Delsarte–Yudin and Cohn–Woo three-point bounds for 17 particles on the sphere S³ with the exponential repulsion exp(−2r)

N = 17 classical particles lie on the unit sphere in ℝ⁴, and r is the chord between two. The energy E sums exp(−2r) over all 136 pairs, and E₀ is its minimum.

Bounds are rounded outwards (lower ones down, upper ones up). The percentages that pairs and triples leave or close come from the printed bounds, and shares of the slack are rounded so that they add up.

Write exp(−2r) as f(t), with t = x·y = 1 − r²/2. The zonal polynomials of S³ are P₁ = t, P₂ = (4t² − 1)/3, P₃ = 2t³ − t, P₄ = (16t⁴ − 12t² + 1)/5, P₅ = (16t⁵ − 16t³ + 3t)/3, … By the addition theorem, each structure factor S_k = 1 + (2/17) Σ_pairs P_k(t) is a sum of squares. For h = Σ c_k P_k,
E = 144.5 c₀ − 8.5 h(1) + Σ_pairs (f − h) + 8.5 Σ_(k≥1) c_k S_k,
so E₀ ≥ 144.5 c₀ − 8.5 h(1) if h ≤ f and c₁, c₂, … ≥ 0.

Where should h touch f? The uniform moments are ⟨t^j⟩ = 0, 1/4, 0, 1/8, 0, … If S₁ to S_m vanished, a particle's 16 partners would have Σ t^j = 17⟨t^j⟩ − 1 = −1, 13/4, −1, 9/8, −1, … up to j = m. Rule m, the Gauss or Radau quadrature for these sums, puts w partners at each root t of a polynomial. As f's derivatives are nonnegative, its Hermite interpolant there is an h ≤ f. Each has c_k ≥ 0, and proves E₀ ≥ 8.5 Σ w f. The last column is the rule's own 1 + Σ w P_(m+1)(t), which no real configuration can make negative. All entries are calculated from the unrounded t and w.
m | polynomial | t (w) | f(t) | lower bound | S_(m+1)
1 | 16t + 1 | −1/16 (16) | 0.05418 | 7.36 | −4.3
2 | (t + 1)(20t − 3) | −1 (2.96), 3/20 (13.04) | 0.01832, 0.07371 | 8.631 | −3.8
3 | 16t² + 4t − 3 | −0.576 (6.89), 0.326 (9.11) | 0.02871, 0.09802 | 9.271 | −0.85
4 | (t + 1)(18t² + 2t − 3) | −1 (0.65), −0.468 (7.06), 0.356 (8.29) | 0.01832, 0.03250, 0.1034 | 9.3369 | 1.3
At m = 5, 6t³ + 12t² + t − 2 has a root outside (−1, 1). Rule 4 has S₆ = 3.8, S₇ = −0.58, S₈ = 0.39, S₉ = 0.71, S₁₀ = 1.7. Imposing S_k ≥ 0 up to k = 18 gives 9.3401.

For an explicit h of degree 4, round the nodes to −1, −0.5, −0.5, 0.4, 0.4 (doubled where h is tangent). Calculated unrounded and shown to 6 decimals, f's divided differences are
order 0: 0.018316, 0.031301, 0.031301, 0.111817, 0.111817
order 1: 0.025971, 0.036143, 0.089462, 0.204149
order 2: 0.020345, 0.059243, 0.12743
order 3: 0.027784, 0.075763
order 4: 0.03427
h = 0.018316 + 0.025971(t + 1) + 0.020345(t + 1)(t + 0.5) + 0.027784(t + 1)(t + 0.5)² + 0.03427(t + 1)(t + 0.5)²(t − 0.4)
= 0.057978 + 0.082651t + 0.091336t² + 0.082617t³ + 0.03427t⁴
= 0.085096 + 0.12396 P₁ + 0.087779 P₂ + 0.041309 P₃ + 0.01071 P₄.
Here f − h = (t + 1)(t + 0.5)²(t − 0.4)² f⁽⁵⁾(ξ)/120 ≥ 0, h(1) = 0.34885 and E₀ ≥ 9.331.

Could real particles follow rule 4? Call its shells A, B, C. The polynomials ℓ_a = Σ ℓ_ak P_k that are 1 on shell a and 0 on the others are 0.1154 + 0.1538 P₁ + 1.0385 P₂, 0.2426 − 1.4668 P₁ − 1.7095 P₂, 0.642 + 1.313 P₁ + 0.671 P₂. Sums of their products would be uniform averages, so a pair in shell c, at t, would carry 17 Σ ℓ_ak ℓ_bk P_k(t)/n_k − ℓ_a(1)δ_bc − ℓ_b(1)δ_ac triangles with the other sides a and b, where n_k = 1, 4, 9 counts harmonics. The table uses the unrounded t and ℓ, and takes each triangle on one of its sides.
ab on c | Gram determinant | count
AA on A | −4 | −0.453
AB on A | −2.154 | 1.015
AC on A | −0.414 | −0.909
BB on A | −0.874 | −2.623
BC on A | −0.012 | 8.666
CC on A | −0.508 | 0.53
BB on B | 0.14 | 2.362
BC on B | 0.592 | 3.94
CC on B | 0.408 | 3.545
CC on C | 0.709 | 4.227
The count is negative for AA on A, AC on A and BB on A. The count is positive, although a negative determinant forbids the triangle, for AB on A, BC on A and CC on A.

For three distinct particles x, y, z let u = x·y, v = x·z, p = y·z − uv and q = (1 − u²)(1 − v²). The zonal polynomials of the azimuths about x become Q₀ = 1, Q₁ = p, Q₂ = (3p² − q)/2, Q₃ = (5p³ − 3pq)/2, Q₄ = (35p⁴ − 30p²q + 3q²)/8, Q₅ = (63p⁵ − 70p³q + 15pq²)/8, … Averaged over triples, M_k[i, j] = 15⟨u^i v^j Q_k⟩ + ⟨u^(i+j) (1 − u²)^k⟩ is positive semidefinite, by the same addition theorem, and the Gram determinant requires q ≥ p². A semidefinite program adds this up to total degree D, and interval arithmetic verifies its bound.
D | moments | nearest shells t (w) with w > 0.06, uncertified | lower bound | seconds
8 | 40 | −1 (0.4), −0.74 (1.4), −0.41 (6.1), 0.26 (0.5), 0.37 (7.6) | 9.3467 | 0.2
10 | 66 | …, −0.8 (1), −0.47 (5.3), −0.18 (1.4), 0.35 (6.2), 0.43 (1.8) | 9.3555 | 0.5
12 | 101 | …, −0.49 (3.6), −0.32 (2.6), 0.09 (0.7), 0.37 (7.4), 0.56 (0.1) | 9.3581 | 1.3
14 | 146 | …, −0.67 (2.1), −0.4 (4.7), −0.17 (0.7), 0.24 (1.5), 0.39 (6.5) | 9.3597 | 7.4
16 | 203 | …, −0.48 (3.5), −0.31 (2.3), 0.07 (0.9), 0.34 (3.4), 0.41 (4.1) | 9.3612 | 25

The best of 1000 numerical descents has, numerically, 5 kinds of site (6 + 3 + 3 + 3 + 2), with t from −0.991 to 0.478. Its verified energy gives 9.3612 ≤ E₀ ≤ 9.3785. Random positions average 12.712, so the correlation energy (the amount that the upper bound saves) is 3.334. Pairs alone leave 1.2% of the correlation energy. Triples close 17.2% of that at D = 8, 40.1% at D = 10, 46.9% at D = 12, 51.0% at D = 14 and 54.9% at D = 16, leaving 0.52%.

At D = 10 the gain over pairs (uncertified) falls to 10% without M₁, 36% without M₂ and 18% without M₃. It stays above 95% without any one of q ≥ p², M₀, M₄ and M₅. At D = 16, S₁ to S₈ are 0, 0.0012, 0.00013, 0.072, 1.6, 2.7, 0.41, 0.37 in the relaxed optimum (where 0 means under 10⁻⁴) and 2.7×10⁻⁷, 0.0029, 0.014, 0.086, 1.7, 2.5, 0.39, 0.59 in the trial. On the trial, the certificate's slack comes from penalized triangles (26%), M₂ (25%), M₃ (17%), M₄ (11%), M₀ (10%) and smaller terms (11%). No pair's slack can exceed the gap, so interval bounds on it show that a ground state has every r ≥ 0.34.